Is there a gap in a qubit chain with the moves 0011 ↔ 1001, 0101 ↔ 1100 and 0111 ↔ 1101?

Each site of an infinite chain has the states |0⟩, |1⟩, and H = Σhᵢ, where hᵢ acts on 4 consecutive sites as P₁ + P₂ + P₃, with orthogonal projectors on
P₁: 3|0011⟩ − 2|1001⟩
P₂: |0101⟩ − 2|1100⟩
P₃: 2|0111⟩ − 3|1101⟩
Bound Δ, the infimum of the positive spectrum over all finite defects and domain walls between zero-energy states.

All bounds are rounded outwards (lower ones down, upper ones up).

The moves conserve the count N(1). Up to period 3, the repeating patterns on which no term acts are 0 and 1.

Upper bounds. H maps a finite defect in such patterns only to other shapes and positions of it, and any positive level among these is at least Δ (z is the Bloch phase per step, tried at ±1). A search of hundreds of defects for low levels gave these examples:
- …000 11 000…, …000 101 000… and …000 1001 000… form a closed class, which stays in place. On it 65H = [[97,−26,−30], [−26,13,0], [−30,0,20]]. Here there is 1 zero mode, and the next level is (65 − 6√65)/65 ≤ 0.2558.
- …111 0 111… only hops, in steps of 2. On it 13H = 13 − 6z − 6z⁻¹. At z = 1 this is 1/13.
- …000 111 000… belongs to a closed class of 13 shapes, which travels in steps of 2. At z = 1 the lowest level is at most 0.01415.
- …000 1111 000… reaches more than 1000 shapes. Keeping 3, 10, 40, 200, 1000 of them, always adding the narrowest neighbour (widths up to 6, 6, 9, 15, 46), and minimizing ⟨H²⟩/⟨H⟩, which ignores zero modes, gives Δ ≤ 1.51, 0.891, 0.168, 0.00751, 0.00744, the last at z = 1.

On 5 sites, h₁+h₂ splits the strings on which it acts into connected classes:
00011 01001 (and 7 more with this spectrum): [[9,−6], [−6,4]]/13, eigenvalues 0, 1
00111 01011 01101 10011 11001: [[65,0,−30,−30,0], [0,13,0,0,−26], [−30,0,45,0,0], [−30,0,0,65,−30], [0,−26,0,−30,72]]/65, characteristic polynomial x(10985x⁴ − 43940x³ + 58526x² − 29172x + 4177), eigenvalues 0, 0.237, 0.700, 1.30, 1.76

On 7 sites, h₁+h₂+h₃+h₄ has these lowest classes:
0000101 0001100 0100100 (and 1 more with this spectrum): [[13,−26,0], [−26,97,−30], [0,−30,20]]/65, characteristic polynomial x(65x² − 130x + 29), eigenvalues 0, (65 − 6√65)/65, (65 + 6√65)/65
the 16 strings connected to 0000111: eigenvalues 0, 0.0333, 0.0799, 0.111, 0.195, …
0001110 0010110 0011010 0100110 0110010 1001010 1011000: [[65,0,−30,−30,0,0,0], [0,13,0,0,−26,0,0], [−30,0,90,0,0,−30,0], [−30,0,0,65,−30,0,0], [0,−26,0,−30,72,0,0], [0,0,−30,0,0,33,−26], [0,0,0,0,0,−26,52]]/65, eigenvalues 0, 0.0797, 0.404, 0.896, 1.10, …
the 20 strings connected to 0001111: eigenvalues 0.0227, 0.0662, 0.151, 0.314, …
the 11 strings connected to 0011110: eigenvalues 0, 0.0707, 0.198, 0.419, 0.498, …
the 16 strings connected to 0011111: eigenvalues 0.0157, 0.0739, 0.182, 0.412, …
0101010 0111000 1100010 1101000 (and 1 more with this spectrum): [[26,−26,−26,0], [−26,72,0,−30], [−26,0,52,0], [0,−30,0,45]]/65, characteristic polynomial x(x − 1)(325x² − 650x + 232), eigenvalues 0, (65 − √1209)/65, 1, (65 + √1209)/65

Lower bounds. Let εₘ be the least nonzero level of m consecutive terms with open ends. Terms more than 3 apart commute, so their products are ≥ 0, and ‖h‖ ≤ 1. Squaring the block and adding its translates, as Knabe did, then gives Δ ≥ (mεₘ − 3²)/(m − 3), which no length below makes positive. A semidefinite program also looks for a γ for which H² − γH splits into positive m-term pieces and positive distant products, so Δ ≥ γ.
m | largest matrix | εₘ ≥ | in the class of | unknowns in the program | γ | seconds
4 | 20 | 0.0157 | 0011111 | 107 | fails (≈ −0.96) | 0.08
5 | 43 | 0.0110 | 00001111 | 579 | fails (≈ −0.48) | 0.3
6 | 86 | 0.00153 | 000001111 | 2711 | fails (≈ −0.21) | 5
7 | 160 | 0.00141 | 0000001111 | – | not run | 0.07
8 | 314 | 0.00003 | 00000001111 | – | not run | 0.2

So Δ ≤ 0.00744, and none of these lower bounds is positive.